The lowest band of a two-dimensional electron in a reversing magnetic field

H = −∂²/∂x² + (−i∂/∂y − A(x))² + V(x) acts in the continuum plane. The field B = A′ is −1 for x < 0, −2 for 0 < x < 0.5, −1 for 0.5 < x < 2.5 and 1 for x > 2.5, and A(0) = 0. V is 0.5 for 0 < x < 0.5, and otherwise 0. Enclose E, the bottom of the spectrum.

Bounds are rounded outwards (lower ones down, upper ones up), and the least values of G and the parabolas' minima are rounded down. Gaps come from the printed numbers.

Here A = −x, −2x, −x − 0.5 and x − 5.5 in turn. For ψ = e^(iky)f(x), the potential for f is (A − k)² + V, with lowest level E(k). The commutator of the two velocities gives H ≥ −B + V ≥ −1. Dropping the field altogether gives 0.

From above, take f = 5x − x² on 0 < x < 5, and 0 elsewhere.
x | ∫f² | ∫f′² | ∫Af² | ∫A²f²
0 to 0.5 | 107/120 | 61/6 | −127/192 | 353/672
0.5 to 2.5 | 6143/120 | 32/3 | −6887/60 | 227159/840
2.5 to 5 | 625/12 | 125/6 | −44375/384 | 364375/1344
The best k is ⟨A⟩ ≈ −2.217645, with energy 0.4000 + 5.2038 − 4.9179 + 0.0043 (the last from V), so E ≤ 0.691.

At k = −2.3, for any continuous F, expanding ∫(f′ + Ff)² ≥ 0 bounds E(k) by the least of G = F′ − F² + (A + 2.3)² + V.
x | F | G | least
below 0 | −2.38 + 0.9x | 0.5256 − 0.316x + 0.19x² | 0.525
0 to 0.25 | −2.38 + 1.16x | 1.2856 − 3.6784x + 2.6544x² | 0.531
0.25 to 0.5 | −2.44 + 1.4x | 1.2364 − 2.368x + 2.04x² | 0.562
0.5 to 0.75 | −2.66 + 1.84x | −1.9956 + 6.1888x − 2.3856x² | 0.502
0.75 to 1 | −2.06 + 1.04x | 0.0364 + 0.6848x − 0.0816x² | 0.504
1 to 1.25 | −1.94 + 0.92x | 0.3964 − 0.0304x + 0.1536x² | 0.519
1.25 to 1.5 | −1.84 + 0.84x | 0.6944 − 0.5088x + 0.2944x² | 0.518
1.5 to 1.75 | −1.72 + 0.76x | 1.0416 − 0.9856x + 0.4224x² | 0.513
1.75 to 2 | −1.58 + 0.68x | 1.4236 − 1.4512x + 0.5376x² | 0.530
2 to 2.25 | −1.26 + 0.52x | 2.1724 − 2.2896x + 0.7296x² | 0.511
2.25 to 2.5 | −0.81 + 0.32x | 2.9039 − 3.0816x + 0.8976x² | 0.514
2.5 to 2.75 | −0.81 + 0.32x | 9.9039 − 5.8816x + 0.8976x² | 0.517
2.75 to 3 | −1.36 + 0.52x | 8.9104 − 4.9856x + 0.7296x² | 0.520
3 to 3.25 | −1.72 + 0.64x | 7.9216 − 4.1984x + 0.5904x² | 0.512
3.25 to 3.5 | −1.98 + 0.72x | 7.0396 − 3.5488x + 0.4816x² | 0.518
3.5 to 3.75 | −1.98 + 0.72x | 7.0396 − 3.5488x + 0.4816x² | 0.502
3.75 to 4 | −1.98 + 0.72x | 7.0396 − 3.5488x + 0.4816x² | 0.504
above 4 | −2.7 + 0.9x | 3.85 − 1.54x + 0.19x² | 0.729
So E(−2.3) ≥ 0.502, against an uncertified estimate of 0.604.

Outside −5.5 ≤ k ≤ 2.5, |A − k| ≥ 2.5 for 0 ≤ x ≤ 2.5. Any zero of A − k then has 2.5 magnetic lengths of uniform field on each side. Cut out with Neumann ends, that oscillator starts above 0.98|B|, and the potential is higher everywhere else, so E(k) ≥ 0.98. In between, E(k) − k² is a minimum of functions linear in k, so it's concave and lies above its chords. Fine step potentials bound E(k) at each node:
k | E(k) ≥ | parabola below E back to the last node (rounded) | its minimum
−5.5 | 9.465 | – | –
−2.7 | 0.739 | k² + 5.0836k + 7.1746 | 0.739 at −2.7
−2.3 | 0.603 | k² + 4.6600k + 6.0310 | 0.602 at −2.33
−2.21 | 0.603 | k² + 4.5100k + 5.6860 | 0.600 at −2.255
−2 | 0.639 | k² + 4.3814k + 5.4019 | 0.602 at −2.19
−1.7 | 0.756 | k² + 4.0900k + 4.8190 | 0.639 at −2
−1 | 0.985 | k² + 3.0271k + 3.0121 | 0.721 at −1.51
−0.2 | 0.999 | k² + 1.2175k + 1.2025 | 0.831 at −0.61
0.7 | 0.999 | k² − 0.5000k + 0.8590 | 0.796 at 0.25
1.6 | 0.999 | k² − 2.3000k + 2.1190 | 0.796 at 1.15
2.5 | 0.999 | k² − 4.1000k + 4.9990 | 0.796 at 2.05
The weakest stretch, −2.3 to −2.21, gives E ≥ 0.600.

Finite elements at k = −2.253 give E ≤ 0.602409. Adding nodes where the bound is weakest, with each E(k) bounded to five places:
nodes | weakest k | lower | gap/max abs(B) | seconds
2 | −0.97 | −12 | 6.3 | 0.9
4 | −2.31 | −0.8 | 0.70 | 1
7 | −2.49 | 0.40 | 0.10 | 2
11 | −2.25 | 0.60159 | 4.1e-4 | 4
13 | −2.24 | 0.602328 | 4.1e-5 | 4
With 13 nodes, the parabolas stay above the unrounded upper bound outside [−2.3, −2.21], so any minimizing k lies there.

At k = −2.253, ⟨x⟩ ≈ 2.54, ⟨(A − k)²⟩ ≈ 0.282 and E″ ≈ 1.3, and the regions hold 7.8e-4, 0.0069, 0.4759 and 0.5164 of the state (uncertified). The band dips at least 0.397 below the bulk Landau level 1.